Weighted cluster bounds for the attractive Hubbard model on the tetramerized chain at n = 1/4

Spin-½ electrons move on an infinite one-dimensional lattice with sites A, B, C and D in each cell. Each cell's bonds, with the far end's cell offset in brackets, are of three types:
  α (in tetramers): A–B, C–D, with t = 1
  β (in tetramers): B–C, with t = 1
  γ (between tetramers): D–A(1), with t = 0.3
Each site has two bonds.

  H = −Σ_bonds t T_ij + Σ_sites U d_i,

with T_ij = Σ_σ (c†_iσ c_jσ + h.c.), n_i = n_i↑ + n_i↓ and d_i = n_i↑ n_i↓. Here U = −6. There are n = 1/4 electrons per site, or 1 per cell, and e is the ground-state energy per site. How well do clusters of 2 to 8 sites, and stars, bound e from below?

Bounds are rounded outwards (lower ones down, upper ones up), and levels are rounded down unless marked “about”; a tiny safety margin can shift even round values. Unless stated otherwise, gaps and percentages come from the printed numbers.

Single bonds. Sharing each site's terms equally among its bonds writes H − μ Σ n_i, with μ = −4, as a sum of two-site operators h.
  α, 2 per cell (1 = A, 2 = B): h = −T_12 − 3(d_1 + d_2) + 2(n_1 + n_2). With N = 0 to 4 electrons the lowest levels are 0, 1, 0, 2 and 2.
  β, 1 per cell (1 = B, 2 = C): the same h as α.
  γ, 1 per cell (1 = D, 2 = A): h = −0.3 T_12 − 3(d_1 + d_2) + 2(n_1 + n_2). The levels are 0, 1.7, 2.5 − 0.3√29 ≥ 0.8844, 2.7 and 2.
A cell has ⟨Σ n_i⟩ = 1, so e ≥ [2 × (0) + 0 + 0 − 4]/4 = −1.0000.

Stars. Give each site its own terms, with μ = −3.4, and half of each of its bonds. Its neighbours then enter through a single orbital 2, with hopping ½√(Σt²).
  A and D: Σt² = 1² + 0.3², so h = −√0.2725 T_12 − 6 d_1 + 3.4 n_1, with lowest levels 0, 1.7 − 0.05√1265 ≥ −0.0784, −0.1803, 2.1 − 0.05√785 ≥ 0.6991 and 0.8 for N = 0 to 4.
  B and C: Σt² = 2 × 1², so h = −√0.5 T_12 − 6 d_1 + 3.4 n_1, with lowest levels 0, 1.7 − 0.1√339 ≥ −0.1412, −0.3477, 2.1 − 0.1√219 ≥ 0.6201 and 0.8 for N = 0 to 4.
So e ≥ [2 × (−0.1803) + 2 × (−0.3477) − 3.4]/4 = −1.1140.

Upper bounds come from trial states. Uncorrelated sites, filled at random so as to minimize just the on-site terms, have energy −0.75. A BCS state (on-site pair amplitudes up to 0.37) gives e ≤ −0.865283. Matrix-product states of bond dimension 16, 40 and 100 give e ≤ −0.880244, −0.880252 and −0.880253. A gap is the distance from a lower bound to −0.880253, relative to the energy −0.75 + 0.880253 = 0.130253 gained over the uncorrelated sites.

Anderson's clusters. Averaging a ground state over the lattice's symmetries keeps its energy and gives equivalent terms equal means. The equivalent sites are A ~ D and B ~ C. So if a cluster operator h has the same total coefficient, for each type of term, as one cell of H − μ Σ n_i, then 4e − μ = ⟨h⟩, which is at least the lowest level λ of h over all sectors of particle number and Sᶻ. Each bound has its own best μ, and a cluster's means refer to a mixture of the lowest states of h with the right density. Several clusters (I, II, …) may share h, and then their λ add. In equal sharing, each of them counts once for every symmetric copy that it has per cell. The table gives the lower bound on e when each total is shared equally, and when the shares are optimized. Sites are named by position, so B1 is site B of cell 1.
row | sites | bonds | largest sector | equal weights | optimized | gap | seconds
(a) | A0 B0 C0; C0 D0 A1 | 1α 1β; 1α 1γ | 9 | −0.981763 | −0.890077 | 7.5% | 0.1
(b) | B0 C0 D0 A1 | 1α 1β 1γ | 36 | −1.024510 | −0.884406 | 3.2% | 0.1
(c) | A0 B0 C0 D0 A1 | 2α 1β 1γ | 100 | −0.905236 | −0.880783 | 0.41% | 0.2
(d) | B0 C0 D0 A1 B1 C1 | 2α 2β 1γ | 400 | −0.924506 | −0.882705 | 1.9% | 0.2
(e) | A0 B0 C0 D0 A1 B1 C1 | 3α 2β 1γ | 1225 | −0.903141 | −0.880622 | 0.28% | 1
(f) | A0 B0 C0 D0 A1 B1 C1 D1 | 4α 2β 1γ | 4900 | −0.882293 | −0.880487 | 0.18% | 8
With equal weights (b) and (d) each lose to some smaller cluster. Optimized, (c) with 5 sites beats every equal-weight row.

Number the sites as listed, from 1. Row (a) has bonds α 12, β 23 in I and α 12, γ 23 in II. Its optimized weights, at μ = −3.56, round to
  h on I = −1.712 T_12 − T_23 − 7.697 d_1 − 12.376 d_2 + 0.327 d_3 + 4.651 n_1 + 6.916 n_2 + 0.159 n_3.
  h on II = −0.288 T_12 − 0.3 T_23 − 3.619 d_2 − 0.684 d_3 + 0.049 d_1 + 2.038 n_2 + 0.431 n_3 + 0.045 n_1.
With 0, 1, 2, … electrons the lowest levels are about 0.000, −0.00009, −0.00003, 0.45, 0.92, 3.03, 3.71 on I; 0.000, −0.0003, −0.001, 0.07, 0.12, 0.62, 0.77 on II. The proved minima give e ≥ [−0.000086 − 0.000951 − 3.56]/4 ≥ −0.890260. A separate certificate, not shown, has less rounded coefficients, and its own minima over all particle numbers give −0.890077.

Row (b) has bonds α 23, β 12, γ 34. Its optimized weights, at μ = −3.538, round to
  h = −2 T_23 − T_12 − 0.3 T_34 − 12.043 d_3 + 0.043 d_4 − 0.287 d_1 − 11.713 d_2 + 7.061 n_3 + 0.015 n_4 + 0.461 n_1 + 6.615 n_2.
The levels are about 0.000, 0.0004, 0.001, 0.009, 0.06, 0.84, 1.09, 3.92, 4.30. The proved minimum gives e ≥ [−0.000001 − 3.538]/4 ≥ −0.884501. A separate certificate with less rounded coefficients gives −0.884406.

Row (c) has bonds α 12 34, β 23, γ 45. In its certificate, at μ = −3.523, h is the sum over rows of the coefficient times the average of the operators.
operators | equal share | mean at equal shares (uncertified) | optimized coefficient, rounded
T_ij on α bonds, total −2:
  T_12 | 1/2 | 0.32 | −0.389
  T_34 | 1/2 | 0.39 | −1.611
d_i on A and D, total −12:
  d_1 | 1/3 | 0.08 | −0.368
  d_4 | 1/3 | 0.10 | −11.669
  d_5 | 1/3 | 0.0003 | 0.037
d_i on B and C, total −12:
  d_2 | 1/2 | 0.14 | −4.346
  d_3 | 1/2 | 0.15 | −7.654
n_i on A and D, total 7.046:
  n_1 | 1/3 | 0.19 | 0.375
  n_4 | 1/3 | 0.24 | 6.656
  n_5 | 1/3 | 0.002 | 0.015
n_i on B and C, total 7.046:
  n_2 | 1/2 | 0.34 | 2.564
  n_3 | 1/2 | 0.37 | 4.482
The terms that leave no choice add −T_23 − 0.3 T_45.
The levels are about 0.000, 0.00003, −0.0002, 0.005, 0.044, 0.36, 0.40, 1.45, 1.54, 4.08, 4.18. The proved minimum gives e ≥ [−0.000249 − 3.523]/4 ≥ −0.880813. A separate certificate with less rounded coefficients gives −0.880783. Equal weights let ⟨n_4⟩ exceed ⟨n_5⟩ by 0.24, and the optimum brings both to about 0.09.

Reweighting (c) gains 0.024453, or 98% of its gap at equal weights. By the unrounded bounds of separate runs, reweighting only n_i gives 52% of that gain, only d_i gives 43% and only T_ij gives under 1%. Reweighting all but n_i gives 43%, all but d_i gives 52% and all but T_ij gives 96%.

Result: −0.880487 ≤ e ≤ −0.880253, a gap of 0.18%. The lower bound comes from row (f), by a separate certificate that is not shown. The best mean-field energy found, −0.865283, is too high by 0.014970 to 0.015204.